Testing a bound from the variance for a hindered plane rotor

(a) A plane rotor has H = −d²/dθ² + V with V = −(1/10) cos θ − 2 cos 2θ, on 2π-periodic functions and in units of its rotational constant. E₀ is its lowest energy. The ground state has no node, so work among states even in θ. With c = cos θ ∈ [−1, 1], V = −4c² − c/10 + 2. The state ψ = 1 + c/2 has mean energy η and variance σ². Let C = η − σ. Prove or refute the claim E₀ ≥ C.
(b) As in (a), with V = −2 cos θ − 2 cos 2θ (which becomes −4c² − 2c + 2).

Bounds are rounded outwards (lower ones down, upper ones up), energy variances are rounded up, and in the proof C is rounded towards E₀. Gaps and percentages come from the rounded numbers as printed.

(a) For ψ = 1 + c/2, Hψ = −2c³ − 81c²/20 + 7c/5 + 2. Averaging over the normalized measure, ⟨cⁿ⁺²⟩/⟨cⁿ⟩ = (n + 1)/(n + 2) and odd moments vanish, so ⟨c²⟩ = 1/2, ⟨c⁴⟩ = 3/8 and ⟨c⁶⟩ = 5/16. Then
  ‖ψ‖² = ⟨c²/4 + c + 1⟩ = 1/8 + 1 = 9/8
  (ψ, Hψ) = ⟨−c⁴ − 161c³/40 − 67c²/20 + 12c/5 + 2⟩ = −3/8 − 67/40 + 2 = −1/20
  ‖Hψ‖² = ⟨4c⁶ + 81c⁵/5 + 4321c⁴/400 − 967c³/50 − 356c²/25 + 28c/5 + 4⟩ = 5/4 + 12963/3200 − 178/25 + 4 = 6979/3200
so η = (−1/20)/(9/8) = −2/45 and σ² = (6979/3200)/(9/8) − (2/45)² < 1.94. Exactly, σ² = 62747/32400, so C = −2/45 − √(62747/32400) < −1.436. Some point of the spectrum lies within σ of η, but it need not be the lowest.

For real W(θ), integrating ‖ψ′ + Wψ‖² by parts gives H = A†A + U, with A = d/dθ + W and U = V + W′ − W². As A†A ≥ 0, E₀ ≥ inf U, and a number lies under U if the difference can be written with no negative term. With W = ac sin θ, U = a²c⁴ + (−a² + 2a − 4)c² − c/10 + 2 − a, and inf U is largest near a = 1.46. For W = (3c/2) sin θ,
  W′ = 3c² − 3/2 and W² = 9c²/4 − 9c⁴/4
  U = 9c⁴/4 − 13c²/4 − c/10 + 1/2
  U + 4/5 = 9c⁴/4 − 13c²/4 − c/10 + 13/10 = (9/4)(c² − 3/4)² + (1/8)(c − 2/5)² + 23/1600 ≥ 0
so E₀ ≥ −4/5 = −0.8. That exceeds C, so the claim is true here.

Upper bound. The mean energy of any trial state is at least E₀. Take ψ = 1 + 2c, so that ψ′ = −2 sin θ. Averaging over the normalized measure, ⟨cⁿ⁺²⟩/⟨cⁿ⟩ = (n + 1)/(n + 2) and odd moments vanish, so ⟨c²⟩ = 1/2 and ⟨c⁴⟩ = 3/8. Then
  norm = ⟨4c² + 4c + 1⟩ = 2 + 1 = 3
  kinetic = ⟨−4c² + 4⟩ = −2 + 4 = 2
  potential = ⟨−16c⁴ − 82c³/5 + 18c²/5 + 79c/10 + 2⟩ = −6 + 9/5 + 2 = −11/5
and E₀ ≤ (2 − 11/5)/3 = −1/15 < −0.066.

A more flexible state does better. Take ψ = 1 + c/2 + 3c²/2, so that ψ′ = (−3c − 1/2) sin θ. With ⟨c⁶⟩ = 5/16 as well,
  norm = ⟨9c⁴/4 + 3c³/2 + 13c²/4 + c + 1⟩ = 27/32 + 13/8 + 1 = 111/32
  kinetic = ⟨−9c⁴ − 3c³ + 35c²/4 + 3c + 1/4⟩ = −27/8 + 35/8 + 1/4 = 5/4
  potential = ⟨−9c⁶ − 249c⁵/40 − 173c⁴/20 − 53c³/40 + 12c²/5 + 19c/10 + 2⟩ = −45/16 − 519/160 + 6/5 + 2 = −457/160
and E₀ ≤ (5/4 − 457/160)/(111/32) = −257/555 < −0.463.

So −0.800 ≤ E₀ ≤ −0.463, a gap of 21% of the zero-point energy (1.63). Numerically (uncertified) E₀ ≈ −0.4745. On the same scale the lower bound misses it by 20%, and the upper bounds −0.066 and −0.463 by 25% and 0.71%. C ≈ −1.4361 lies below the numerical E₀ by 59% of that scale. The next level in this sector is near −0.0911, against η ≈ −0.0444.

(b) For ψ = 1 + c/2, (H + 1)ψ = −2c³ − 5c² + 3. Averaging over the normalized measure, ⟨cⁿ⁺²⟩/⟨cⁿ⟩ = (n + 1)/(n + 2) and odd moments vanish, so ⟨c²⟩ = 1/2, ⟨c⁴⟩ = 3/8 and ⟨c⁶⟩ = 5/16. Then
  ‖ψ‖² = ⟨c²/4 + c + 1⟩ = 1/8 + 1 = 9/8
  (ψ, (H + 1)ψ) = ⟨−c⁴ − 9c³/2 − 5c² + 3c/2 + 3⟩ = −3/8 − 5/2 + 3 = 1/8
  ‖(H + 1)ψ‖² = ⟨4c⁶ + 20c⁵ + 25c⁴ − 12c³ − 30c² + 9⟩ = 5/4 + 75/8 − 15 + 9 = 37/8
so η = −1 + (1/8)/(9/8) = −8/9 and σ² = (37/8)/(9/8) − (1/9)² = 332/81. So C = −8/9 − √(332/81) = −8/9 − 2√83/9 < −2.913.

With W = a sin θ, U = (a² − 4)c² + (a − 2)c + 2 − a², and inf U is largest near a = 2.00. For W = 2 sin θ,
  W′ = 2c and W² = 4 − 4c²
  U = −2
so E₀ ≥ −2. That exceeds C, so the claim is true here.

Upper bound. Take ψ = 1 + 2c, so that ψ′ = −2 sin θ. Averaging over the normalized measure, ⟨cⁿ⁺²⟩/⟨cⁿ⟩ = (n + 1)/(n + 2) and odd moments vanish, so ⟨c²⟩ = 1/2 and ⟨c⁴⟩ = 3/8. Then
  norm = ⟨4c² + 4c + 1⟩ = 2 + 1 = 3
  kinetic = ⟨−4c² + 4⟩ = −2 + 4 = 2
  potential = ⟨−16c⁴ − 24c³ − 4c² + 6c + 2⟩ = −6 − 2 + 2 = −6
and E₀ ≤ (2 − 6)/3 = −4/3 < −1.333.

A more flexible state does better. Take ψ = 1 + 4c + 4c², so that ψ′ = (−8c − 4) sin θ. With ⟨c⁶⟩ = 5/16 as well,
  norm = ⟨16c⁴ + 32c³ + 24c² + 8c + 1⟩ = 6 + 12 + 1 = 19
  kinetic = ⟨−64c⁴ − 64c³ + 48c² + 64c + 16⟩ = −24 + 24 + 16 = 16
  potential = ⟨−64c⁶ − 160c⁵ − 128c⁴ − 16c³ + 28c² + 14c + 2⟩ = −20 − 48 + 14 + 2 = −52
and E₀ ≤ (16 − 52)/19 = −36/19 < −1.894.

So −2.000 ≤ E₀ ≤ −1.894, a gap of 5.3% of the zero-point energy (2.00). Numerically (uncertified) E₀ ≈ −2.0000. On the same scale the lower bound misses it by under 0.01%, and the upper bounds −1.333 and −1.894 by 33% and 5.3%. C ≈ −2.9134 lies below the numerical E₀ by 46% of that scale. The next level in this sector is near 1.33, against η ≈ −0.889.